The binding threshold of a well with an algebraic tail in four dimensions

(a) A particle in four dimensions has H = −∇² + V with V = gP and P = 1/(1 + r²) − 4/(1 + r²)³ (ħ²/2m = 1). Enclose the coupling g* > 0 above which it has a negative level with angular momentum ℓ = 1.
(b) As in (a), with ℓ = 2.

Bounds are rounded outwards (lower ones down, upper ones up). Gaps and percentages come from the rounded numbers as printed.

(a) Writing ψ = rYf(r), with Y a spherical harmonic, makes f a radial function in 6 dimensions, with ∇²f = f″ + 5f′/r and weight r⁵. Put y = 1/(1 + r²) ∈ (0, 1], so that y′ = −2ry², r² = 1/y − 1 and P = y − 4y³. For real W(r), integrating ‖f′ + Wf‖² by parts gives H = A†A + U, with A = d/dr + W and U = V + div W − W², where div W = W′ + 5W/r. As A†A ≥ 0, H ≥ inf U, and a number lies under U if the difference can be written with no negative term. If U ≥ 0 at some g, nothing binds there or at any smaller g.

At g = 12, W = 6ry has
  div W = 24y + 12y² and W² = 36y − 36y²
  U = 48y² − 48y³ = 48y²(1 − y) ≥ 0
so g* ≥ 12.

At g = 22, W = r(6y + 6y²) has
  div W = 24y + 24y² + 24y³ and W² = 36y + 36y² − 36y³ − 36y⁴
  U = 10y − 12y² − 28y³ + 36y⁴ = y(y − 2/3)²(18 + 36y) + 2y(1 − y)² ≥ 0
so g* ≥ 22.

Take f = φ = y⁵. Averaging over the normalized φ², ⟨yⁿ⁺¹⟩/⟨yⁿ⟩ = (n + 7)/(n + 10), so ⟨y⟩ = 7/10, ⟨y²⟩ = 28/55 and ⟨y³⟩ = 21/55. Then
  kinetic = ⟨100y − 100y²⟩ = 70 − 560/11 = 210/11
  potential/g = ⟨y − 4y³⟩ = 7/10 − 84/55 = −91/110
so it binds once g > (210/11)/(91/110) = 300/13, and g* ≤ 300/13 < 23.08.

So 22.00 ≤ g* ≤ 23.08, a gap of 4.7% of g* itself. Numerically (uncertified) g* ≈ 23.001. On the same scale the lower bounds 12.00 and 22.00 miss it by 48% and 4.4%, and the upper by 0.34%.

(b) Writing ψ = r²Yf(r), with Y a spherical harmonic, makes f a radial function in 8 dimensions, with ∇²f = f″ + 7f′/r and weight r⁷. For real W(r), integrating ‖f′ + Wf‖² by parts gives H = A†A + U, with A = d/dr + W and U = V + div W − W², where div W = W′ + 7W/r.

At g = 22, W = 17ry/2 has
  div W = 51y + 17y² and W² = 289y/4 − 289y²/4
  U = 3y/4 + 357y²/4 − 88y³ = y²(357/4 − 88y) + 3y/4 ≥ 0
so g* ≥ 22.

At g = 42, W = r(10y + 6y²) has
  div W = 60y + 44y² + 24y³ and W² = 100y + 20y² − 84y³ − 36y⁴
  U = 2y + 24y² − 60y³ + 36y⁴ = 36y²(y − 5/6)² + y(2 − y) ≥ 0
so g* ≥ 42.

Take f = φ = y⁷. Averaging over the normalized φ², ⟨yⁿ⁺¹⟩/⟨yⁿ⟩ = (n + 10)/(n + 14), so ⟨y⟩ = 5/7, ⟨y²⟩ = 11/21 and ⟨y³⟩ = 11/28. Then
  kinetic = ⟨196y − 196y²⟩ = 140 − 308/3 = 112/3
  potential/g = ⟨y − 4y³⟩ = 5/7 − 11/7 = −6/7
so it binds once g > (112/3)/(6/7) = 392/9, and g* ≤ 392/9 < 43.56.

So 42.00 ≤ g* ≤ 43.56, a gap of 3.6% of g* itself. Numerically (uncertified) g* ≈ 43.383. On the same scale the lower bounds 22.00 and 42.00 miss it by 49% and 3.2%, and the upper by 0.41%.